Gap of a valence-bond solid of spins 3/2 and 2

An infinite chain repeats the sites A, B, C, of spins 3/2, 3/2, 2. H = Σhᵢ has 2P(3) on AB, 2P(5/2) + 2P(7/2) on BC and 3P(5/2) + P(7/2) on CA, where P(J) projects two neighbours on total spin J. Bound the bulk gap Δ.

All bounds are rounded outwards (lower ones down, upper ones up). The percentage width comes from the printed bounds, as does the percentage after “at least”, which is rounded down.

The ground state Ω has n = 1, 2, 2 spin-½ singlets on AB, BC, CA, which caps J at 2, 3/2, 3/2, and is unique by the AKLT argument. With x = Sᵢ·Sᵢ₊₁:
AB: J = 0, 1, 2, 3 has x = −15/4, −11/4, −3/4, 9/4, so h = (4x + 15)(4x + 11)(4x + 3)/2880
BC: J = 1/2, 3/2, 5/2, 7/2 has x = −9/2, −3, −1/2, 3, so h = −(2x + 9)(x + 3)(x − 4)/45
CA: J = 1/2, 3/2, 5/2, 7/2 has x = −9/2, −3, −1/2, 3, so h = −(2x + 9)(x + 3)(25x − 82)/630

Upper bounds. The single mode ΣuᵢSᵢᶻΩ is orthogonal to Ω. Sᵢᶻ raises a bond's total spin J by at most 1, so the bond costs K|uᵢ − uᵢ₊₁|², with K the product of the top J's probability, the mean squared matrix element and the first penalty. Correlations are ⟨SᵢᶻSⱼᶻ⟩ = (Sᵢ+1)(Sⱼ+1)/3 times −n/(n+2) for each bond between.
bond | J: probability | squared element | K | −n/(n+2)
AB | 0: 1/6, 1: 5/12, 2: 5/12 | 2 → 3: 7/20 | 7/24 | −1/3
BC | 1/2: 1/2, 3/2: 1/2 | 3/2 → 5/2: 7/10 | 7/10 | −1/2
CA | 1/2: 1/2, 3/2: 1/2 | 3/2 → 5/2: 7/10 | 21/20 | −1/2
For uᵢ = (−1)ⁱ a cell has energy 49/6 and squared norm 173/11, so Δ ≤ 539/1038. Multiplying uᵢ by 3, 5, 1 on A, B, C changes these to 182/3 and 4184/33, so Δ ≤ 0.479. Optimizing a plane wave that alters Ω's matrix-product tensors on 1, 2, 3 sites (13, 51, 210 parameters, 0.2 s) gives Δ ≤ 0.478, 0.413, 0.406 at a phase per cell of π. On 2 sites, waves with Sᶻ = 0, 1, 2 give 0.413, 0.413, 1.08.

On three sites the penalized spins of the two bonds overlap by 6j symbols. The lowest sectors of h₁ + h₂ with several states in which both bonds can be penalized:
sites | total spin | bond spins | overlaps | least nonzero level
ABC | 1 | 3 × 5/2 | [[√2/10]] | 25E² − 100E + 98 = 0, E = (10 − √2)/5
ABC | 2 | 3 × 5/2,7/2 | [[3√21/35,√7/35]] | 6/5
ABC | 3 | 3 × 5/2,7/2 | [[9√7/35,√70/35]] | (E − 2)(25E² − 100E + 48) = 0, E = (10 − 2√13)/5
ABC | 4 | 3 × 5/2,7/2 | [[√35/7,√14/7]] | 2
BCA | 1 | 5/2 × 5/2 | [[3/10]] | 50E² − 250E + 273 = 0, E = (25 − √79)/10
BCA | 2 | 5/2,7/2 × 5/2,7/2 | [[47/70,4√3/35], [4√3/35,1/35]] | 1250E⁴ − 10000E³ + 24975E² − 23475E + 7056 = 0, E = 0.5892
BCA | 3 | 5/2,7/2 × 5/2,7/2 | [[23/35,6√10/35], [6√10/35,1/7]] | 175E³ − 1400E² + 3153E − 2064 = 0, E = 1.189
BCA | 4 | 5/2,7/2 × 5/2,7/2 | [[−3/7,2√10/7], [2√10/7,3/7]] | 3
CAB | 1 | 5/2 × 3 | [[√2/10]] | 25E² − 125E + 147 = 0, E = (25 − √37)/10
CAB | 2 | 5/2,7/2 × 3 | [[3√21/35], [√7/35]] | 175E³ − 1050E² + 1761E − 882 = 0, E = 0.9797
CAB | 3 | 5/2,7/2 × 3 | [[9√7/35], [√70/35]] | 175E³ − 1050E² + 1419E − 504 = 0, E = 0.5801
CAB | 4 | 5/2,7/2 × 3 | [[√35/7], [√14/7]] | 7E² − 42E + 43 = 0, E = (21 − 2√35)/7
Over all sectors, listed or not, the nonzero levels are at least 0.5577 on ABC; 0.5891 on BCA; 0.5801 on CAB. As H² ≥ Σ(hᵢ + hᵢ₊₁)² − Σhᵢ², and h² is at most its largest weight times h, H² ≥ γH holds with γ, set by CA, equal to 0.5891 + 0.5801 − 3, which is not positive.

Lower bounds. Let εₘ be the least nonzero level of m consecutive terms with open ends. Terms more than 1 apart commute, so their products are ≥ 0, and ‖h‖ ≤ 3. Squaring the block and adding its translates, as Knabe did, then gives Δ ≥ (mεₘ − 3)/(m − 1), which no length below makes positive. Gosset and Mozgunov's weights j(m + 1 − j) on the terms give (35/32)(ε₅ − 3/7) at m = 5. More flexibly, a semidefinite program makes Σᵢⱼhᵢhⱼ/(m − |i − j|) − γΣhᵢ/m + Y⊗1 − 1⊗Y ≥ 0 on the block, where Y acts on the excited states of m − 1 terms, within each total spin. Over all translates Y cancels and only distant products are missing, so H² ≥ γH and Δ ≥ γ.
m | largest matrix | εₘ ≥ | its total spin and sites | Gosset–Mozgunov | unknowns in Y | γ | seconds
2 | 4 | 0.5577 | 3, ABC | none | 5 | fails (≈ −0.98) | 0.05
3 | 13 | 0.5239 | 3/2, BCAB | none | 61 | 0.184 | 0.2
4 | 46 | 0.4717 | 3, ABCAB | none | 777 | 0.386 | 1
5 | 160 | 0.4791 | 2, ABCABC | 0.0552 | – | not run | 0.2

What mattered at m = 4. Each version of that inequality is limited by a worst block state (uncertified), whose products at distance 0, 1, … add up to about the best γ, in units of its energy. With Y = 0 it has 16, 39, 28, 17% of its energy on successive terms, whereas Y forces equal shares, on average over where the block starts.
version | % of its energy in the leading parts of h | products by distance | γ
Y = 0 | BC(5/2): 37, AB(3): 33, CA(5/2): 25, CA(7/2): 3, the rest: 2 | 2.2160, −2.4793, 0.2758, 0.0047 | 0.0172
no products beyond distance 1 | BC(5/2): 35, AB(3): 34, CA(5/2): 26, CA(7/2): 3, the rest: 2 | 2.234, −2.391 | none
full | BC(5/2): 39, AB(3): 34, CA(5/2): 24, CA(7/2): 2, the rest: 1 | 2.224, −2.095, 0.247, 0.011 | 0.386

So 0.386 ≤ Δ ≤ 0.406, a width of 4.9% of the upper bound. The bound from the best explicit u above is too high by at least 17%.